Raising a lower bound a few operators at a time: 8 electrons in 7 orbitals of triplet methylnitrene with its C–N bond stretched to 2.05 Å

Triplet methylnitrene (CH₃N, SMILES C[N]), with its C–N bond stretched from 1.35 to 2.05 Å. Its heavy atoms lie along y. Bond lengths in Å: C–H3 1.11. We keep 8 electrons in 7 atom-centred combinations of ROHF/def2-SVP orbitals of the triplet, and freeze the other 8. They are 1 = sp(C→N), 2 = p(N→C), 3 = sp(C→H3), 4 = s(H3), 5 = s(N), 6 = px(N), 7 = pz(N).

Let a_p and b_p remove an up and a down electron from orbital p, and E_pq = a_p†a_q + b_p†b_q. Then H = Σ h_pq E_pq + ½ Σ (pq|rs) (E_pq E_rs − δ_qr E_ps) is defined by these rounded integrals, with h_pq = h_qp and (pq|rs) = (qp|rs) = (rs|pq). Any others are set to zero. That can drop small repulsion integrals. With that and the rounding, this H is only a model of the active space. Energies are in millihartree.
h11 = −2827, h22 = −3817, h33 = −2716, h44 = −2182, h55 = −4040, h66 = −3680, h77 = −3683, h12 = −86, h13 = −168, h14 = −35, h15 = −86, h16 = 5, h17 = 9, h23 = 6, h24 = −15, h25 = −237, h26 = 7, h27 = 13, h34 = −403, h35 = 10, h36 = 9, h37 = 15, h45 = −10, h46 = 1, h47 = 2, h56 = 9, h57 = 15, h67 = −3
(11|11) = 656, (11|22) = 349, (11|33) = 594, (11|44) = 359, (11|55) = 274, (11|66) = 293, (11|77) = 293, (22|22) = 752, (22|33) = 276, (22|44) = 208, (22|55) = 645, (22|66) = 644, (22|77) = 645, (33|33) = 796, (33|44) = 495, (33|55) = 225, (33|66) = 239, (33|77) = 240, (44|44) = 800, (44|55) = 181, (44|66) = 190, (44|77) = 191, (55|55) = 704, (55|66) = 663, (55|77) = 663, (66|66) = 704, (66|77) = 633, (77|77) = 705
(12|12) = 9, (13|13) = 58, (14|14) = 7, (25|25) = 108, (26|26) = 43, (27|27) = 43, (34|34) = 16, (56|56) = 131, (57|57) = 131, (67|67) = 36
(11|12) = −3, (11|13) = 25, (11|14) = 15, (11|15) = −16, (11|25) = 52, (11|34) = −15, (22|12) = −11, (22|13) = 21, (22|14) = 11, (22|15) = 7, (22|23) = −6, (22|25) = 61, (22|34) = −3, (33|12) = −17, (33|13) = 14, (33|15) = −18, (33|17) = −3, (33|25) = 37, (33|27) = −3, (33|34) = 7, (33|36) = 5, (33|37) = 8, (33|45) = −4, (33|57) = −4, (44|12) = −5, (44|13) = 5, (44|14) = −26, (44|15) = −9, (44|17) = −4, (44|23) = 3, (44|24) = −5, (44|25) = 22, (44|26) = −3, (44|27) = −5, (44|34) = 28, (44|37) = 4, (44|45) = −6, (44|47) = 3, (44|56) = −5, (44|57) = −9, (55|12) = −20, (55|13) = 15, (55|14) = 8, (55|15) = 14, (55|23) = −6, (55|25) = −43, (66|12) = −15, (66|13) = 16, (66|14) = 9, (66|15) = 8, (66|23) = −6, (66|25) = 18, (77|12) = −15, (77|13) = 16, (77|14) = 9, (77|15) = 8, (77|23) = −6, (77|25) = 18
(12|13) = 4, (12|25) = 9, (13|23) = −5, (13|25) = 4, (13|26) = −3, (13|27) = −4, (13|35) = −3, (13|56) = −3, (13|57) = −5, (14|34) = −3, (15|25) = −9, (26|56) = 26, (27|57) = 26

E₀ is the lowest energy of this finite-basis H for 8 electrons with total spin 1. ⟨H⟩ is linear in the moments γ_pq = ⟨E_pq⟩ and Γ(pq|rs) = ⟨E_pq E_rs⟩ − δ_qr γ_ps, the spin-free one- and two-electron reduced density matrices (RDMs). As H is real, we can take the state to be real, with γ_pq = γ_qp and Γ(pq|rs) = Γ(rs|pq) = Γ(qp|sr). Minimizing ⟨H⟩ over all values of the moments that meet a chosen set of necessary conditions is a semidefinite program, and gives a lower bound (the variational 2-RDM method, or bootstrap).

Our operators are the excitations E_pq, the triplet excitations M_pq = √6 b_p†a_q, the singlet pairs S_pq = b_q a_p + b_p a_q, the triplet pairs T_pq = √6 a_q a_p, the hole pairs S† and T†, and c_p = √2 a_p and c†. The square roots only clear fractions. Averaging a state over all directions of its spin leaves γ and Γ unchanged, so we always do so, for trial states too. Then γ and Γ determine the averages of our operators' products. Normal ordering gives
⟨E_pq†E_rs⟩ = δ_pr γ_qs + Γ(qp|rs)
⟨M_pq†M_rs⟩ = 3δ_pr γ_qs − Γ(qp|rs) − 2Γ(qs|rp)
⟨S_pq†S_rs⟩ = Γ(pr|qs) + Γ(ps|qr)
⟨T_pq†T_rs⟩ = Γ(pr|qs) − Γ(ps|qr)
For holes, add 2δ_pq w_rs + 2δ_rs w_pq − δ_ps w_rq − δ_rq w_ps to each Γ(pq|rs), where w = δ − γ.

The N-representability conditions that we impose are:
- Sum rules, two for the number of electrons and one for the total spin: Σ γ_pp = 8, Σ_r Γ(pq|rr) = 7γ_pq and Σ Γ(pq|qp) = −20.
- Box bounds: 0 ≤ γ_pp ≤ 2, 0 ≤ Γ(pp|qq) ≤ 4, and any other γ is within ±1 and Γ within ±2.
- ⟨A†A⟩ ≥ 0 for each single operator A above.
- The square O†O has ⟨O†O⟩ ≥ 0 for every real combination O of the operators in a chosen basis, so that their moment matrix ⟨A†B⟩ is positive semidefinite. It has a block for each type of operator, and the constant 1 counts as type E. Complete blocks give the P (S, T), Q (S†, T†) and G (E, M) conditions.

This H is small enough to diagonalize, so we do that first. To make a trial state, we take the main kets of the exact lowest state, and optimize and round their amplitudes. This trial state, which we don't normalize, gives an upper bound. In its kets, pq creates the singlet pair a_p†b_q† + a_q†b_p†, pp creates a_p†b_p†, and a lone p creates a_p†.
ψ = 50|12 34 55 6 7⟩ + 46|12 33 55 6 7⟩ + 36|12 44 55 6 7⟩ + 30|22 33 55 6 7⟩ + 29|22 34 55 6 7⟩ + 21|11 34 55 6 7⟩ + 19|11 33 55 6 7⟩ + 19|22 44 55 6 7⟩ + 17|11 44 55 6 7⟩ + 7|26 34 55 1 7⟩ − 7|27 34 55 1 6⟩ + 6|26 33 55 1 7⟩ − 6|27 33 55 1 6⟩ + 5|26 44 55 1 7⟩ − 5|27 44 55 1 6⟩ − 4|24 33 55 6 7⟩ − 2|11 22 33 6 7⟩ − 2|11 22 34 6 7⟩ − 2|11 22 44 6 7⟩ − 2|11 25 33 6 7⟩ − 2|11 25 34 6 7⟩ + 2|13 24 55 6 7⟩ − 2|15 22 44 6 7⟩ + 2|23 44 55 6 7⟩ − |11 24 55 6 7⟩ − |11 25 44 6 7⟩ + |12 33 45 6 7⟩ − |12 35 44 6 7⟩ − |12 55 77 3 6⟩ − |12 55 77 4 6⟩ − |14 33 55 6 7⟩ − |15 22 34 6 7⟩ + |22 33 45 6 7⟩ − |22 35 44 6 7⟩
Its energy is U ≈ −16696.733, and its correlation energy, counted from the determinant of its most occupied natural orbitals, is 72. The orbitals hold 0.92, 1.08, 1.11, 0.89, 2.00, 1.00 and 1.00 electrons. By the gap we mean U minus the lower bound, and by a gain or loss a rise or fall of the lower bound. We also solve with complete blocks beforehand, and use that bound and E₀ to judge our progress and decide when to stop.

We start from 99 operators, and add 14 by a quick search that, after each solve, takes the candidate with the highest estimated gain per operator. That gives this basis:
Complete blocks: c, c†
Block E: all but E15, E16, E17, E25, E26, E32, E36, E41, E42, E46, E61, E63, E64, E65, E67, E71, E72 and E76
Block M: M11, M12, M13, M21, M22, M33, M34, M35, M37, M43, M44, M45, M47, M52, M53, M54, M55, M57, M66, M73, M74, M75, M77
Block S: S11, S12, S22, S33, S34, S35, S37, S44, S45, S47, S55, S57, S66, S77
Block S†: all but S13†, S15†, S16†, S17†, S23†, S24†, S26†, S27†, S36†, S46†, S56† and S67†
Block T: T12, T34, T35, T37, T45, T47, T57
Block T†: T12†, T34†, T35†, T37†, T45†, T47†, T57†
The bound is then −16778.3.

At each step we look for single operators or small groups that would rule out the current minimizer, and shortlist them, mainly by cheap estimates that use ψ. We try each candidate by solving again, and keep the one that raises the bound most per operator. Those that we show or work through are picked afterwards: the winner, and a sample that favours large gains and violations. Choices are made before rounding, and ties or very near ties are broken arbitrarily. Gains, losses and computed bounds follow from the rounded gaps, so a very small gain or loss shows as zero. Moments, matrix entries, weights and other diagnostics are each rounded from unrounded values, so they can disagree in the last digits, or show as zero when small. Numbers are computed in floating point unless they are called proved. Proved bounds are rounded outwards, and the windows between them come from the printed numbers, as do percentages. By the minimizer we mean the optimal moments, taken near their analytic centre if they aren't unique.

The dual solution is a certificate: it writes ⟨H⟩ as the bound plus nonnegative terms, such as weighted squares. A term's slack is its value in ψ, so the slacks add up to the gap and show where the bound, or ψ, falls short. In a tight certificate, an operator's square can therefore have a large weight only if the operator nearly annihilates ψ. A certificate's split into squares isn't unique, so squares that we quote in different places can come from different splits. If a square averages to −v at the minimizer, forcing it up to zero should raise the bound by about kv²/2, where k is its stiffness. A new operator often gains more than that, since it allows other squares too. One extra solve gives the stiffness of every square: 1/k = gᵀ(∇²Φ)⁻¹g, where g is the gradient of that average with respect to the independent moments, and Φ = −μ Σ log det is the interior-point solver's barrier, summed over the blocks and scalar inequalities, at the central path's point with μ = gap/200.

Step 1. The gap is 81.6. We try 29 candidates, and show 12.
Slack in each block or other part of the certificate, leaving out any that rounds to zero: box bounds 20, single operators 1, E 23, M 18, S 1, S† 7, T† 1, c 4, c† 7.
Terms with most slack, taking at most one from each block: 10(2 + Γ(33|36)) has 20; the square of M52 + 0.63 M22 + 0.48 M12 − 0.43 M21 + … with weight 48 has 10.
(a) The minimizer has Γ(33|36) = −2 (0.00 in ψ; coefficient 10 in ⟨H⟩, counting every term with this moment), γ33 = 1.10, γ36 = −0.01, γ66 = 1.03, Γ(33|33) = 0.51, Γ(33|66) = 1.13 and Γ(36|63) = −0.51. For O = S33† + S36†,
⟨O†O⟩ = [4 − 4γ33 + 2Γ(33|33)] + [2 − γ33 − γ66 + Γ(33|66) + Γ(36|63)] + 2[2Γ(33|36) − 2γ36] = 0.62 + 0.49 − 7.96 = −6.85, against 1.1 in ψ.
Adding S36† would give the enlarged matrix the lowest eigenvalue −3.6, whose eigenvector's square has stiffness 1.0, which suggests a gain of 6.5. It gains 16.9.
(b) For O = E63 + 0.8 E33,
⟨O†O⟩ = [γ33 + Γ(36|63)] + 0.64[γ33 + Γ(33|33)] + 1.6Γ(33|36) = 0.59 + 1.03 − 3.20 = −1.58, against 1.6 in ψ.
Adding E63 would give eigenvalue −1.7 and stiffness 3.3, so we expect 4.8. It gains 14.7.
(c) For O = M33 − M36,
⟨O†O⟩ = [3γ33 − 3Γ(33|33)] + [3γ66 − 2Γ(33|66) − Γ(36|63)] − 2[3γ36 − 3Γ(33|36)] = 1.77 + 1.34 − 11.94 = −8.83, against 3.1 in ψ.
Adding M36 would give eigenvalue −4.9 and stiffness 0.30, so we expect 3.6. It gains 14.2.
Gains from other candidates: E36 → 15.6; E67 → 1.7; E71 → 3.1; M31 → 3.6; M61, M67 and M76 → 0.9; M63 → 14.4; S36 → 16.2; S67 → 0.0; T14† → 0.6.
We keep S36†, which puts a singlet pair into sp(C→H3) and px(N).

Step 2. The gap is 64.7. We try 29 candidates, and show 10.
(a) The minimizer has Γ(66|67) = 0.70 (0.00 in ψ; coefficient 0 in ⟨H⟩), Γ(66|66) = 0.06, Γ(66|77) = 1.05 and Γ(67|76) = −1.00. For O = S66 − S67,
⟨O†O⟩ = 2Γ(66|66) + [Γ(66|77) + Γ(67|76)] − 4Γ(66|67) = 0.12 + 0.05 − 2.80 = −2.63, against less than 0.01 in ψ.
Adding S67 would give eigenvalue −1.9 and stiffness 0.068, so we expect 0.1. It gains 0.0. The new minimizer satisfies this square mainly by moving Γ(66|67) from 0.70 to 0.00.
(b) The minimizer has γ67 = 0.70 (0.00 in ψ; coefficient −6 in ⟨H⟩), γ66 = 1.02, γ77 = 1.03, Γ(36|63) = −0.50, Γ(36|73) = −0.02 and Γ(37|73) = −0.54. For O = E36 − E37,
⟨O†O⟩ = [γ66 + Γ(36|63)] + [γ77 + Γ(37|73)] − 2[γ67 + Γ(36|73)] = 0.52 + 0.49 − 1.36 = −0.35, against 0.89 in ψ.
Adding E36 would give eigenvalue −0.69 and stiffness 0.47, so we expect 0.1. It gains 0.0. The new minimizer satisfies this square mainly by moving Γ(36|73) from −0.02 to −0.59.
(c) The minimizer has Γ(14|34) = 0.22 (−0.01 in ψ; coefficient −6 in ⟨H⟩) and Γ(14|33) = −0.18 (−0.05 in ψ; coefficient 0 in ⟨H⟩). For A = E41, B = E31, C = E34 and D = E33,
⟨A†A⟩ = γ11 + Γ(14|41) = 0.58
⟨A†B⟩ = Γ(13|41) = −0.47, ⟨B†B⟩ = γ11 + Γ(13|31) = 0.36
⟨A†C⟩ = Γ(14|34) = 0.22, ⟨B†C⟩ = γ14 + Γ(13|34) = 0.13, ⟨C†C⟩ = γ44 + Γ(34|43) = 1.48
⟨A†D⟩ = Γ(14|33) = −0.18, ⟨B†D⟩ = γ13 + Γ(13|33) = 0.17, ⟨C†D⟩ = γ34 + Γ(33|34) = 1.49, ⟨D†D⟩ = γ33 + Γ(33|33) = 1.59
So O = A + 0.9B − 0.9C + 0.8D has ⟨O†O⟩ = −0.55, against 0.071 in ψ.
Adding E41 would give eigenvalue −0.35 and stiffness 6.8, so we expect 0.4. It gains 8.3.
Gains from other candidates: E63 → 0.0; E76 → 1.2; M63 → 0.0; M63 and M64 → 2.6; S36 → 3.1; S13† → 7.4; T14 → 4.6.
We keep E41, which moves an electron from sp(C→N) to s(H3). The operator E41 + 1.1 E31 puts an electron into the bonding combination of s(H3) and sp(C→H3), φ4 + 1.1φ3 (where φ_p is orbital p), which already holds 1.98 electrons. So its square averages to only 0.020 in ψ, against 0.53 for E41 alone. The new certificate has E41 in the square of E31 + 0.75 E41 − 0.32 E44 − 0.73 + …, with weight 28, and its cross terms with E41 supply −44 of the coefficient −70 of γ14 in ⟨H⟩.

Step 3. The gap is 56.4. We try 29 candidates, and show 6.
Slack by part: E 18, M 17, S 1, S† 8, c 5, c† 7.
The off-diagonal moments that lower the minimizer's energy most, relative to ψ, are Γ(26|65) = −0.25 (0.00 in ψ; coefficient 52 in ⟨H⟩), γ13 = 0.07 (0.03 in ψ; coefficient −336 in ⟨H⟩), γ15 = 0.08 (0.02 in ψ; coefficient −172 in ⟨H⟩) and Γ(27|72) = −0.98 (−0.75 in ψ; coefficient 43 in ⟨H⟩).
The minimizer has Γ(67|77) = 0.66 (0.00 in ψ; coefficient 0 in ⟨H⟩), γ67 = 0.65 (0.00 in ψ; coefficient −6 in ⟨H⟩), γ66 = 1.02, γ77 = 1.02, Γ(67|76) = −1.00 and Γ(77|77) = 0.05. For O = E76 − 0.7 E77,
⟨O†O⟩ = [γ66 + Γ(67|76)] + 0.49[γ77 + Γ(77|77)] − 1.4[γ67 + Γ(67|77)] = 0.02 + 0.52 − 1.83 = −1.29, against 0.49 in ψ.
Adding E76 would give eigenvalue −1.3 and stiffness 0.23, so we expect 0.2. It gains 1.0.
Other candidates:
add | lowest eigenvector of the enlarged matrix | eigenvalue −v | eigenvector's square in ψ | k | kv²/2 | gain
E15 | 0.5 E11 − 0.5 E51 + 0.4 E52 − 0.2 E15 + … | −0.049 | 0.041 | 330 | 0.4 | 3.4
E25 | 0.4 E33 − 0.4 E44 − 0.4 E51 + 0.3 E25 + … | −0.067 | 0.052 | 240 | 0.5 | 2.6
M23 | 0.5 M23 − 0.4 M12 + 0.4 M13 + 0.3 M54 + … | −0.27 | 0.15 | 3.7 | 0.1 | 0.7
M25 | 0.7 M21 + 0.4 M52 − 0.3 M22 − 0.2 M25 + … | −0.078 | 0.10 | 340 | 1.0 | 2.5
S67 | 0.7 S67 − 0.5 S66 − 0.5 S77 − 0.04 S47 + … | −1.8 | <0.01 | 0.059 | 0.1 | 0.0
We keep E15, which moves an electron from s(N) to sp(C→N).

Step 4. The gap is 53.0. We try 29 candidates, and show 13.
Terms with most slack: the square of M52 + 0.62 M22 + 0.52 M12 − 0.44 M21 + … with weight 54 has 10; the square of c3† + 0.85 c4† + 0.57 c2† + 0.55 c5† + … with weight 30 has 7.
(a) The minimizer has Γ(66|67) = 0.62 (0.00 in ψ; coefficient 0 in ⟨H⟩), γ67 = 0.61 (0.00 in ψ; coefficient −6 in ⟨H⟩), γ66 = 1.01, γ77 = 1.02, Γ(66|66) = 0.03 and Γ(67|76) = −1.00. For O = E67 − 0.7 E66,
⟨O†O⟩ = [γ77 + Γ(67|76)] + 0.49[γ66 + Γ(66|66)] − 1.4[γ67 + Γ(66|67)] = 0.02 + 0.51 − 1.72 = −1.19, against 0.49 in ψ.
Adding E67 would give eigenvalue −1.2 and stiffness 0.21, so we expect 0.2. It gains 0.7.
(b) The minimizer has Γ(17|44) = 0.53 (0.00 in ψ; coefficient −8 in ⟨H⟩) and Γ(27|72) = −0.98 (−0.75 in ψ; coefficient 43 in ⟨H⟩). For A = E27, B = E44, C = E17 and D = E43,
⟨A†A⟩ = γ77 + Γ(27|72) = 0.04
⟨A†B⟩ = Γ(27|44) = 0.00, ⟨B†B⟩ = γ44 + Γ(44|44) = 1.19
⟨A†C⟩ = Γ(17|72) = −0.39, ⟨B†C⟩ = Γ(17|44) = 0.53, ⟨C†C⟩ = γ77 + Γ(17|71) = 0.91
⟨A†D⟩ = Γ(27|34) = 0.01, ⟨B†D⟩ = γ34 + Γ(34|44) = 1.37, ⟨C†D⟩ = Γ(17|34) = 0, ⟨D†D⟩ = γ33 + Γ(34|43) = 1.69
So O = A − 0.8B + 0.7C + 0.6D has ⟨O†O⟩ = −0.59, against 0.12 in ψ.
Adding E17 would give eigenvalue −0.36 and stiffness 3.2, so we expect 0.2. It gains 3.9.
(c) The minimizer has Γ(66|77) = 1.03. For O = S66 − S67,
⟨O†O⟩ = 2Γ(66|66) + [Γ(66|77) + Γ(67|76)] − 4Γ(66|67) = 0.06 + 0.03 − 2.48 = −2.39, against less than 0.01 in ψ.
Adding S67 would give eigenvalue −1.7 and stiffness 0.055, so we expect 0.1. It gains 0.0. The new minimizer satisfies this square mainly by moving Γ(66|67) from 0.62 to 0.00.
Gains from other candidates: E71 → 3.0; M14 → 1.3; M24 → 1.7; M25 → 1.5; M46 → 0.4; M56 → 0.0; S23 → 0.3; S36 → 3.1; S23† → 1.3; T36† and T46† → 0.0.
We keep E17, which moves an electron from pz(N) to sp(C→N). To see why E27 and E17 go together, note that E27|11 34 55 6 7⟩ = −E17|12 34 55 6 7⟩. These kets have amplitudes 21 and 50 in ψ, so they cancel in E27 + 0.42 E17. Its square averages to 0.057 in ψ, against 0.25 for E27 alone. The new certificate has E17 in the square of E27 − 0.84 E44 + 0.38 E17 + 1.47 + …, with weight 12, and its cross terms with E17 supply −7.4 of the coefficient −8 of Γ(17|44) in ⟨H⟩.

Step 5. The gap is 49.1. We try 29 candidates, and show 9.
add | eigenvector | −v | in ψ | k | kv²/2 | gain
E26 | 0.7 E26 − 0.5 E27 + 0.2 E21 + 0.2 E56 + … | −0.80 | 0.17 | 0.22 | 0.1 | 5.5
M25 | 0.6 M21 + 0.4 M52 − 0.3 M22 − 0.1 M25 + … | −0.050 | 0.066 | 500 | 0.6 | 1.7
M56 | 0.7 M56 − 0.6 M57 − 0.2 M54 + 0.2 M53 + … | −1.3 | 0.01 | 0.043 | <0.1 | 0.1
S36 | 0.6 S36 − 0.5 S34 + 0.4 S33 + 0.3 S44 + … | −1.1 | 0.25 | 13 | 7.9 | 3.1
S67 | 0.7 S67 − 0.5 S66 − 0.5 S77 − 0.04 S47 + … | −1.7 | <0.01 | 0.051 | 0.1 | 0.0
S17† | 0.8 S57† + 0.3 S34† − 0.2 S17† + 0.2 S44† + … | −0.050 | 0.052 | 79 | 0.1 | 1.4
S23† | 0.6 S23† − 0.4 S44† − 0.3 S37† − 0.3 S34† + … | −0.26 | 0.065 | 13 | 0.4 | 1.1
S56† | 0.7 S56† + 0.7 S57† + 0.2 S45† − 0.2 S35† + … | −0.67 | 0.002 | 0.17 | <0.1 | 0.0
T36, T46 | 0.5 T46 − 0.5 T47 − 0.5 T36 + 0.5 T37 + … | −0.58 | 0.032 | 0.069 | <0.1 | 0.0
We keep E26, which moves an electron from px(N) to p(N→C). The new certificate has E26 in the square of E56 + 0.58 E26 − 0.43 E44 − 0.3 E33 + …, with weight 28, and its cross terms with E26 supply 33 of the coefficient 52 of Γ(26|65) in ⟨H⟩.

Step 6. The gap is 43.6. We try 29 candidates, and show 11.
(a) The minimizer has Γ(24|44) = 0.14 (−0.01 in ψ; coefficient −10 in ⟨H⟩) and γ24 = 0.04 (−0.03 in ψ; coefficient −30 in ⟨H⟩). For A = E44, B = E31, C = E42 and D = E43,
⟨A†A⟩ = γ44 + Γ(44|44) = 1.20
⟨A†B⟩ = Γ(13|44) = 0.09, ⟨B†B⟩ = γ11 + Γ(13|31) = 0.37
⟨A†C⟩ = γ24 + Γ(24|44) = 0.18, ⟨B†C⟩ = Γ(13|42) = −0.39, ⟨C†C⟩ = γ22 + Γ(24|42) = 0.55
⟨A†D⟩ = γ34 + Γ(34|44) = 1.38, ⟨B†D⟩ = Γ(13|43) = 0.04, ⟨C†D⟩ = γ23 + Γ(24|43) = −0.02, ⟨D†D⟩ = γ33 + Γ(34|43) = 1.69
So O = A − 0.8B − 0.8C − 0.8D has ⟨O†O⟩ = −0.24, against 0.13 in ψ.
Adding E42 would give eigenvalue −0.25 and stiffness 17, so we expect 0.5. It gains 3.4.
(b) The minimizer has Γ(34|64) = −0.33 (0.00 in ψ; coefficient 0 in ⟨H⟩) and Γ(33|46) = 0.45 (0.00 in ψ; coefficient 0 in ⟨H⟩). For A = M63, B = M64 and C = M43,
⟨A†A⟩ = 3γ33 − 2Γ(33|66) − Γ(36|63) = 1.59
⟨A†B⟩ = 3γ34 − 2Γ(34|66) − Γ(36|64) = 1.42, ⟨B†B⟩ = 3γ44 − 2Γ(44|66) − Γ(46|64) = 1.30
⟨A†C⟩ = −2Γ(33|46) − Γ(34|63) = −1.32, ⟨B†C⟩ = −3Γ(34|64) = 1.00, ⟨C†C⟩ = 3γ33 − 2Γ(33|44) − Γ(34|43) = 1.47
So O = A − B + 0.9C has ⟨O†O⟩ = −2.9, against 1.4 in ψ.
Adding M63 and M64 would give eigenvalue −2.4 and stiffness 0.045, so we expect 0.1. They gain 2.2, though neither helps alone.
Gains from other candidates: E72 → 2.6; E76 → 1.5; M25 → 0.9; S36 → 3.4; S67 → 0.0; T13 → 0.8; T14 → 0.8; T26 and T27 → 0.0; T23† → 0.3.
We keep E42, which moves an electron from p(N→C) to s(H3).

Step 7. The gap is 40.2. We try 29 candidates.
Slack by part: single operators 0.2, E 14.4, M 10.5, S 0.6, S† 4.9, T 0.1, T† 0.1, c 3.0, c† 6.4.
Off the diagonal, the energy is lowered most by Γ(26|62) = −0.99 (−0.75 in ψ; coefficient 43 in ⟨H⟩), γ25 = 0.021 (0.003 in ψ; coefficient −474 in ⟨H⟩) and γ13 = 0.056 (0.032 in ψ; coefficient −336 in ⟨H⟩).
As a check, we then solve for each operator not yet in block M, with these gains: M14 → 0.4; M15 → 0.9; M16 → 0.0; M17 → 0.2; M23 → 0.5; M24 → 0.2; M25 → 0.9; M26 → 0.0; M27 → 0.1; M31 → 0.7; M32 → 0.6; M36 → 0.0; M41 → 0.8; M42 → 0.5; M46 → 0.5; M51 → 2.5; M56 → 0.1; M61 → 0.0; M62 → 0.0; M63 → 0.0; M64 → 0.0; M65 → 0.0; M67 → 0.0; M71 → 0.2; M72 → 0.1; M76 → 0.0.
And for each not yet in block S: S13 → 0.5; S14 → 0.4; S15 → 0.1; S16 → 0.0; S17 → 0.1; S23 → 0.3; S24 → 0.3; S25 → 0.1; S26 → 0.0; S27 → 0.1; S36 → 3.6; S46 → 0.0; S56 → 0.0; S67 → 0.0.
The best of these is also the best of our candidates. We keep S36, which takes a singlet pair from sp(C→H3) and px(N).

Step 8. The gap is 36.6. We try 28 candidates, and show 9.
(a) The minimizer has Γ(17|34) = 0.33 (0.00 in ψ; coefficient 0 in ⟨H⟩). For A = E34, B = E33 and C = E71,
⟨A†A⟩ = γ44 + Γ(34|43) = 1.48
⟨A†B⟩ = γ34 + Γ(33|34) = 1.506, ⟨B†B⟩ = γ33 + Γ(33|33) = 1.61
⟨A†C⟩ = Γ(17|34) = 0.33, ⟨B†C⟩ = Γ(17|33) = −0.10, ⟨C†C⟩ = γ11 + Γ(17|71) = 0.87
So O = A − 0.9B − 0.5C has ⟨O†O⟩ = −0.13, against 0.22 in ψ.
Adding E71 would give eigenvalue −0.18 and stiffness 5.4, so we expect 0.1. It gains 0.3.
(b) The minimizer has Γ(66|67) = 0.74 (0.00 in ψ; coefficient 0 in ⟨H⟩), Γ(66|66) = 0.03, Γ(66|77) = 1.04 and Γ(67|76) = −1.00. For O = S66 − S67,
⟨O†O⟩ = 2Γ(66|66) + [Γ(66|77) + Γ(67|76)] − 4Γ(66|67) = 0.06 + 0.04 − 2.96 = −2.86, against less than 0.01 in ψ.
Adding S67 would give eigenvalue −2.1 and stiffness 0.042, so we expect 0.1. It gains 0.0. The new minimizer satisfies this square mainly by moving Γ(66|67) from 0.74 to 0.01.
Gains from other candidates: E72 → 2.4; E76 → 1.3; M32 → 0.7; M56 → 0.0; M76 → 0.0; T14 → 0.7; T25† → 0.2.
We keep E72, which moves an electron from p(N→C) to pz(N).

Step 9. The gap is 34.2. We try 30 candidates, and show 6.
add | eigenvector | −v | in ψ | k | kv²/2 | gain
E32 | 0.6 E32 − 0.4 E33 + 0.4 E42 − 0.3 E43 + … | −0.17 | 0.046 | 36 | 0.5 | 1.2
M14, M63, M64 | 0.5 M14 − 0.5 M64 − 0.5 M13 + 0.4 M63 + … | −1.0 | 0.10 | 0.027 | <0.1 | 0.6
M51 | 0.8 M51 + 0.4 M21 + 0.3 M11 + 0.2 M77 + … | −0.15 | 0.067 | 2.6 | <0.1 | 2.2
M61 | 0.6 M61 − 0.5 M11 − 0.3 M44 − 0.3 M33 + … | −0.81 | 0.48 | 0.021 | <0.1 | 0.0
S24† | 0.6 S33† − 0.5 S24† − 0.4 S14† − 0.2 S44† + … | −0.16 | 0.068 | 8.5 | 0.1 | 0.5
T24† | 0.7 T34† + 0.4 T12† + 0.3 T35† + 0.1 T24† + … | −0.028 | 0.041 | 320 | 0.1 | 0.1
We keep M51, which moves an electron from sp(C→N) to s(N) and flips its spin. Since M51 puts an electron into the nearly full s(N), it nearly annihilates ψ, and its square averages to only 0.011 there. The new certificate has M51 in the square of M51 + 0.55 M21 + 0.24 M11 − 0.16 M22 + …, with weight 28, and its cross terms with M51 supply all of the coefficient 18 of Γ(12|25) in ⟨H⟩.

Step 10. The gap is 32.0. We try 29 candidates, and show 9.
add | eigenvector | −v | in ψ | k | kv²/2 | gain
E16 | 0.6 E16 + 0.5 E11 + 0.3 E26 − 0.3 E34 + … | −0.51 | 0.17 | 0.17 | <0.1 | 3.0
E16, E61, E76 | 0.4 E61 + 0.4 E16 + 0.3 E11 + 0.3 E66 + … | −0.84 | 0.25 | 0.076 | <0.1 | 5.9
E71 | 0.5 E72 − 0.5 E71 + 0.2 E21 − 0.2 E33 + … | −0.29 | 0.10 | 7.4 | 0.3 | 0.9
M23 | 0.5 M34 + 0.5 M23 + 0.4 M44 + 0.3 M33 + … | −0.26 | 0.13 | 12 | 0.4 | 0.8
M56 | 0.7 M56 + 0.6 M51 − 0.3 M57 + 0.1 M53 + … | −0.88 | 0.011 | 0.025 | <0.1 | 0.0
M61 | 0.6 M61 − 0.5 M11 − 0.3 M44 − 0.3 M33 + … | −0.80 | 0.46 | 0.020 | <0.1 | 0.0
M71 | 0.5 M12 + 0.4 M71 + 0.4 M34 + 0.4 M21 + … | −0.26 | 0.25 | 1.7 | 0.1 | 0.2
S17†, S27† | 0.6 S27† − 0.6 S11† + 0.3 S17† + 0.3 S22† + … | −0.31 | 0.029 | 2.7 | 0.1 | 0.5
T13 | 0.9 T34 − 0.2 T47 + 0.2 T37 − 0.1 T13 + … | −0.026 | 0.020 | 620 | 0.2 | 0.6
We keep E16, which moves an electron from px(N) to sp(C→N). Note that E26|11 34 55 6 7⟩ = −E16|12 34 55 6 7⟩. These kets have amplitudes 21 and 50 in ψ, so they cancel in E26 + 0.42 E16. Its square averages to 0.057 in ψ, against 0.25 for E26 alone. The new certificate has E16 in the square of E56 + 0.93 E26 + 0.4 E16 + 0.12 + …, with weight 21, and its cross terms with E16 supply 2.0 of the coefficient 10 of γ16 in ⟨H⟩.

Step 11. The gap is 29.04. We try 30 candidates, and show 8.
Terms with most slack: the square of c3† + 0.81 c4† + 0.65 c5† + 0.63 c1† + … with weight 15 has 4.2; the square of M21 + 0.54 M51 − 0.43 M22 + 0.35 M33 + … with weight 38 has 3.8; the square of E33 + 0.45 E44 + 0.36 E11 − 1.72 + … with weight 113 has 2.1.
Off the diagonal, the energy is lowered most by γ25 = 0.029 (0.003 in ψ; coefficient −474 in ⟨H⟩), γ13 = 0.060 (0.032 in ψ; coefficient −336 in ⟨H⟩), Γ(26|62) = −0.88 (−0.75 in ψ; coefficient 43 in ⟨H⟩) and Γ(27|72) = −0.87 (−0.75 in ψ; coefficient 43 in ⟨H⟩).
add | eigenvector | −v | in ψ | k | kv²/2 | gain
E61 | 0.6 E61 + 0.4 E66 − 0.4 E62 + 0.2 E44 + … | −0.60 | 0.22 | 6.5 | 1.2 | 2.62
E76 | 0.7 E76 − 0.5 E77 + 0.2 E43 + 0.2 E34 + … | −0.52 | 0.075 | 0.10 | 0.01 | 0.21
M16 | 0.6 M16 + 0.5 M11 − 0.4 M33 − 0.3 M43 + … | −0.73 | 0.65 | 0.046 | 0.01 | 0.71
M23 | 0.5 M34 + 0.5 M23 + 0.4 M33 + 0.4 M44 + … | −0.23 | 0.12 | 12 | 0.32 | 0.93
S16 | 0.8 S66 + 0.6 S16 + 0.2 S11 + 0.1 S36 + … | −0.52 | 0.24 | 3.3 | 0.45 | 0.77
S67 | 0.7 S67 − 0.5 S77 − 0.5 S66 − 0.09 S47 + … | −0.76 | 0.004 | 0.028 | 0.01 | 0.00
T13 | 0.9 T34 − 0.2 T47 + 0.2 T12 − 0.1 T13 + … | −0.028 | 0.024 | 570 | 0.22 | 0.66
T26† | 0.9 T12† + 0.4 T26† + 0.1 T35† + 0.1 T45† + … | −0.23 | 0.27 | 3.5 | 0.09 | 0.43
We keep E61, which moves an electron from sp(C→N) to px(N).

Step 12. The gap is 26.42. We try 29 candidates, and show 11.
(a) The minimizer has Γ(67|77) = 0.32 (0.00 in ψ; coefficient 0 in ⟨H⟩), Γ(66|77) = 1.02, Γ(67|76) = −1.00 and Γ(77|77) = 0.02. For O = S67 − S77,
⟨O†O⟩ = [Γ(66|77) + Γ(67|76)] + 2Γ(77|77) − 4Γ(67|77) = 0.02 + 0.04 − 1.28 = −1.22, against less than 0.01 in ψ.
Adding S67 would give eigenvalue −0.89 and stiffness 0.026, so we expect 0.01. It gains 0.01. The new minimizer satisfies this square mainly by moving Γ(67|77) from 0.32 to 0.00.
(b) The minimizer has Γ(16|72) = −0.28 (0.00 in ψ; coefficient 0 in ⟨H⟩), Γ(16|71) = 0.35 (0.00 in ψ; coefficient 0 in ⟨H⟩), Γ(17|72) = −0.28 (−0.40 in ψ; coefficient 0 in ⟨H⟩), γ11 = 0.94, γ12 = 0.81, γ22 = 1.06, Γ(16|61) = −0.13, Γ(17|71) = −0.30 and Γ(27|72) = −0.88. For O = E72 − 0.7 E71 + 0.5 E61,
⟨O†O⟩ = [γ22 + Γ(27|72)] + 0.49[γ11 + Γ(17|71)] + 0.25[γ11 + Γ(16|61)] − 1.4[γ12 + Γ(17|72)] + Γ(16|72) − 0.7Γ(16|71) = 0.18 + 0.31 + 0.20 − 0.74 − 0.28 − 0.25 = −0.58, against 0.24 in ψ.
Adding E71 would give eigenvalue −0.53 and stiffness 7.5, so we expect 1.1. It gains 2.47.
(c) The minimizer has Γ(14|23) = 0.04 (0.00 in ψ; coefficient 0 in ⟨H⟩) and Γ(34|43) = 0.586 (0.573 in ψ; coefficient 16 in ⟨H⟩). For A = T34, B = T12 and C = T13,
⟨A†A⟩ = Γ(33|44) − Γ(34|43) = 0.011
⟨A†B⟩ = Γ(13|24) − Γ(14|23) = −0.012, ⟨B†B⟩ = Γ(11|22) − Γ(12|21) = 0.06
⟨A†C⟩ = Γ(13|34) − Γ(14|33) = 0.18, ⟨B†C⟩ = Γ(11|23) − Γ(12|31) = 0.10, ⟨C†C⟩ = Γ(11|33) − Γ(13|31) = 1.53
So O = A + 0.3B − 0.1C has ⟨O†O⟩ = −0.018, against 0.016 in ψ.
Adding T13 would give eigenvalue −0.025 and stiffness 600, so we expect 0.19. It gains 0.61.
Gains from other candidates: E25 → 0.69; E32 → 2.03; E76 → 0.37; M56 → 0.00; M76 → 0.00; S13 → 0.31; S14 → 0.43; T17 and T27 → 0.03.
We keep E71, which moves an electron from sp(C→N) to pz(N). Note that E72|22 34 55 6 7⟩ = E71|12 34 55 6 7⟩. These kets have amplitudes 29 and 50 in ψ, so they cancel in E72 − 0.58 E71. Its square averages to 0.061 in ψ, against 0.33 for E72 alone. The new certificate has E71 in the square of E72 − 0.62 E71 + 0.26 E44 − 0.89 + …, with weight 11, and its cross terms with E71 supply 11 of the coefficient 18 of γ17 in ⟨H⟩.

Step 13. The gap is 23.95. We try 29 candidates, and show 6.
add | eigenvector | −v | in ψ | k | kv²/2 | gain
E32 | 0.6 E32 + 0.4 E42 − 0.3 E37 − 0.3 E33 + … | −0.19 | 0.031 | 24 | 0.43 | 2.30
M23 | 0.5 M23 + 0.5 M34 + 0.4 M33 + 0.3 M44 + … | −0.26 | 0.12 | 2.8 | 0.09 | 1.18
M56 | 0.7 M56 − 0.7 M57 + 0.2 M53 + 0.08 M33 + … | −0.57 | 0.009 | 0.019 | <0.01 | 0.02
S67 | 0.7 S67 − 0.5 S77 − 0.5 S66 + 0.06 S37 + … | −0.84 | 0.003 | 0.023 | 0.01 | 0.00
T14 | T34 − 0.1 T14 + 0.1 T12 − 0.09 T37 + … | −0.017 | 0.011 | 3200 | 0.46 | 0.60
T36†, T46† | 0.5 T36† + 0.5 T37† + 0.5 T46† + 0.5 T47† + … | −0.58 | 0.026 | 0.033 | 0.01 | 0.01
We keep E32, which moves an electron from p(N→C) to sp(C→H3). The operator E32 + 0.9 E42 puts an electron into the bonding combination of sp(C→H3) and s(H3), φ3 + 0.9φ4, which already holds 1.98 electrons. So its square averages to only 0.020 in ψ, against 0.50 for E32 alone. The new certificate has E32 in the square of E24 − 0.92 E42 + 0.78 E33 − 0.74 E32 + …, with weight 17.

Step 14. The gap is 21.65. We try 29 candidates, and show 11.
(a) The minimizer has Γ(12|52) = 0.031 (0.009 in ψ; coefficient 18 in ⟨H⟩) and γ22 = 1.070 (1.083 in ψ). For A = M52, B = M21, C = M22 and D = M15,
⟨A†A⟩ = 3γ22 − 2Γ(22|55) − Γ(25|52) = 0.032
⟨A†B⟩ = −3Γ(12|52) = −0.094, ⟨B†B⟩ = 3γ11 − 2Γ(11|22) − Γ(12|21) = 0.578
⟨A†C⟩ = −3Γ(22|25) = −0.130, ⟨B†C⟩ = 3γ12 − 3Γ(12|22) = 1.059, ⟨C†C⟩ = 3γ22 − 3Γ(22|22) = 2.22
⟨A†D⟩ = −3Γ(15|25) = −0.254, ⟨B†D⟩ = −3Γ(12|15) = −0.08, ⟨C†D⟩ = −2Γ(12|25) − Γ(15|22) = 0.11, ⟨D†D⟩ = 3γ55 − 2Γ(11|55) − Γ(15|51) = 3.17
So O = A + 0.5B − 0.2C + 0.1D has ⟨O†O⟩ = −0.020, against 0.036 in ψ.
Adding M15 would give eigenvalue −0.032 and stiffness 400, so we expect 0.20. It gains 0.66.
(b) The minimizer has Γ(25|25) = −0.050 (−0.018 in ψ; coefficient 108 in ⟨H⟩) and Γ(12|52) = 0.031 (0.009 in ψ; coefficient 18 in ⟨H⟩). For A = S15†, B = S55† and C = S22†,
⟨A†A⟩ = 2 − γ11 − γ55 + Γ(11|55) + Γ(15|51) = 0.008
⟨A†B⟩ = −2γ15 + 2Γ(15|55) = 0.003, ⟨B†B⟩ = 4 − 4γ55 + 2Γ(55|55) = 0.034
⟨A†C⟩ = 2Γ(12|52) = 0.063, ⟨B†C⟩ = 2Γ(25|25) = −0.100, ⟨C†C⟩ = 4 − 4γ22 + 2Γ(22|22) = 0.38
So O = A − 0.8B − 0.3C has ⟨O†O⟩ = −0.027, against 0.011 in ψ.
Adding S15† would give eigenvalue −0.028 and stiffness 530, so we expect 0.21. It gains 1.02.
Gains from other candidates: E25 → 0.83; M32 → 0.42; M56 → 0.11; S46 → 0.00; S67 → 0.00; T13 → 0.51; T13 and T46 → 0.51; T14 → 0.50; T36† and T46† → 0.00.
We keep S15†, which puts a singlet pair into sp(C→N) and s(N). Since S15† puts an electron into the nearly full s(N), it nearly annihilates ψ, and its square averages to only 0.0018 there. The new certificate has S15† in the square of S15† − 0.55 S25† − 0.53 S22† + 0.06 S35† + …, with weight 44, and its cross terms with S15† supply 5.3 of the coefficient 30 of Γ(13|55) in ⟨H⟩.

In tables, O combines the new operators, and perhaps some already in the basis, so that its square has a negative average at the minimizer.

Steps 15 to 17, showing only what we keep:
step | gap | add | O | ⟨O†O⟩ | in ψ | gain
15 | 20.63 | E25 | (no short one found with round coefficients and a sizeable violation) | – | – | 0.64
16 | 19.99 | T14 | T34 − 0.1 T14 − 0.03 T35 | −0.011 | 0.0043 | 0.48
17 | 19.51 | E65 | E44 − 0.8 E33 + 0.8 E34 − 0.66 E43 − 0.2 E11 − 0.1 E65 | −0.014 | 0.018 | 0.53

Step 18. The gap is 18.98. We try 33 candidates, and show 4.
Slack by part: single operators 0.2, E 11.1, M 4.3, S 1.1, S† 1.7, T 0.5, T† 0.1.
Terms with most slack: the square of E33 + 0.65 E44 − 0.63 E31 − 0.77 + … with weight 60 has 2.6; the square of M55 − 0.65 M51 + 0.63 M22 + 0.54 M12 + … with weight 32 has 1.9; the square of S33 − 0.65 S44 − 0.43 S34 + 0.42 S66 + … with weight 15 has 0.9.
Off the diagonal, the energy is lowered most by γ25 = 0.028 (0.003 in ψ; coefficient −474 in ⟨H⟩), γ13 = 0.051 (0.032 in ψ; coefficient −336 in ⟨H⟩), Γ(25|55) = 0.028 (0.002 in ψ; coefficient −86 in ⟨H⟩) and Γ(27|72) = −0.79 (−0.75 in ψ; coefficient 43 in ⟨H⟩).
Gains from some candidates: E67 → 0.28; M15 → 0.22; M67 → 0.00; S67 → 0.01.
A larger group can help where its members can't. So when progress is slow, we may also add many of a block's operators at once, and repeatedly drop those that the certificate needs least. Of the groups along the way that are small enough for one step (never over 14) and keep over 15% of the gain that the pruning starts with, we take the one that gains most per operator. Blocks that are hardly violated or lack fewer than four operators are left out. A dash means that the operators added gain too little to be worth pruning, or that pruning left no such group.
block | lowest eigenvalue if complete | missing operators | gain from all | group left by pruning | its gain | per operator
E | −0.65 | 6 | 2.00 | E36, E46, E63, E64, E67, E76 | 2.00 | 0.33
M | −0.58 | 25 | 3.40 | M15, M25, M32, M36, M63 | 1.41 | 0.28
S | −0.74 | 13 | 0.97 | S13, S14 | 0.34 | 0.17
S† | −0.30 | 10 | 1.42 | S13†, S16†, S17†, S26†, S27†, S46†, S56†, S67† | 1.34 | 0.17
T | −0.27 | 13 | 0.10 | – | – | –
T† | −0.50 | 14 | 0.44 | – | – | –
We keep E36, E46, E63, E64, E67 and E76.

At step 16 we also tried adding many operators at once and pruning them, but got no better small group. With 23 operators added, the bound is −16713.71 and the gap is 16.98. We stop here to keep the program small.

To judge what completing one block would gain, we can add up kv²/2 over the negative eigenvectors that it would have at the last minimizer:
block | lowest eigenvalue | Σ kv²/2 | gain
M | −0.22 | 0.75 | 3.24
S | −0.11 | 0.15 | 0.84
S† | −0.15 | 0.31 | 1.65
T | −0.036 | 0.10 | 0.35
T† | −0.055 | 0.25 | 0.78
Completing every block, which gives all of P, Q and G, would leave a gap of 12.12. Adding the T1 and T2 conditions as well, ⟨O†O + OO†⟩ ≥ 0 for every cubic O, would leave 3.71.

To see which of the first 17 choices still matter, we take each out of the final basis in turn:
operators | gain when added | loss if removed now
S36† | 16.9 | 0.09
E41 | 8.3 | 7.32
E15 | 3.4 | 1.53
E17 | 3.9 | 4.71
E26 | 5.5 | 7.32
E42 | 3.4 | 4.28
S36 | 3.6 | 0.05
E72 | 2.4 | 3.18
M51 | 2.2 | 3.89
E16 | 3.0 | 5.61
E61 | 2.62 | 3.70
E71 | 2.47 | 2.93
E32 | 2.30 | 2.37
S15† | 1.02 | 0.76
E25 | 0.64 | 0.68
T14 | 0.48 | 0.51
E65 | 0.53 | 0.33

A cheaper search takes the candidate with the highest score per operator at each step, without trying the others. Let −v be the lowest eigenvalue that the candidate's block would have at the minimizer, and s the average in ψ of that eigenvector's square. To offset the factors √6, we divide the violations in blocks M, T and T† by 3 before comparing them. From the same start, each score picks up to 13 operators, and stops sooner if it finds no candidate that fits. These are its picks, and the gap after each:
By the violation v: S36† → 64.7; S67 → 64.7; S67† → 62.1; S36 → 58.6; S16 → 58.6; S16† → 57.7; S13† → 49.8; E17 → 45.4; S27† → 44.8; E61 → 41.5; E16 → 40.5; E26 → 37.3; S15† → 36.5.
By the relative violation v/(v + s): S56† → 81.6; S67 → 81.6; S67† → 78.4; S15† → 78.0; E76 → 78.0; S13† → 70.7; M14 → 67.1; T15† → 67.0; S36† → 50.5; E41 → 48.9; S36 → 45.3; S46† → 45.3; S46 → 44.9.
By their product v²/(v + s): S36† → 64.7; S67 → 64.7; S67† → 62.1; S36 → 58.6; S16 → 58.6; S16† → 57.7; S13† → 49.8; E17 → 45.4; S27† → 44.8; S26 → 41.5; E26 → 37.9; E16 → 37.6; S26† → 37.4.
The search above left 21.65 after 13 operators.

The sum-of-squares certificate for the conditions that we chose, rounded to rational numbers and verified in exact arithmetic, proves E₀ ≥ −16713.71. These are some of its main squares:
weight | operator | slack
664 | E33 + 0.54 E44 + 0.52 E11 − 2.14 + … | 1.5
340 | E44 + 0.47 E34 − 0.36 E43 − 1.34 + … | 0.4
135 | E11 + 0.55 E52 + 0.33 E22 − 1.65 + … | 1.0
80 | M33 − 0.5 M34 + 0.44 M43 + 0.23 M44 + … | 0.6
32 | M51 + 0.75 M21 + 0.51 M11 − 0.48 M12 + … | 1.0
27 | S34† + 0.7 S33† + 0.56 S44† + 0.32 S11† + … | 0.4

With the trial state, we have proved −16713.71 ≤ E₀ ≤ −16696.73, a window of 16.98, or 24% of ψ's correlation energy. Our earlier diagonalization gave E₀ ≈ −16699.51, so the lower bound is off by 14.20 and the upper by 2.78.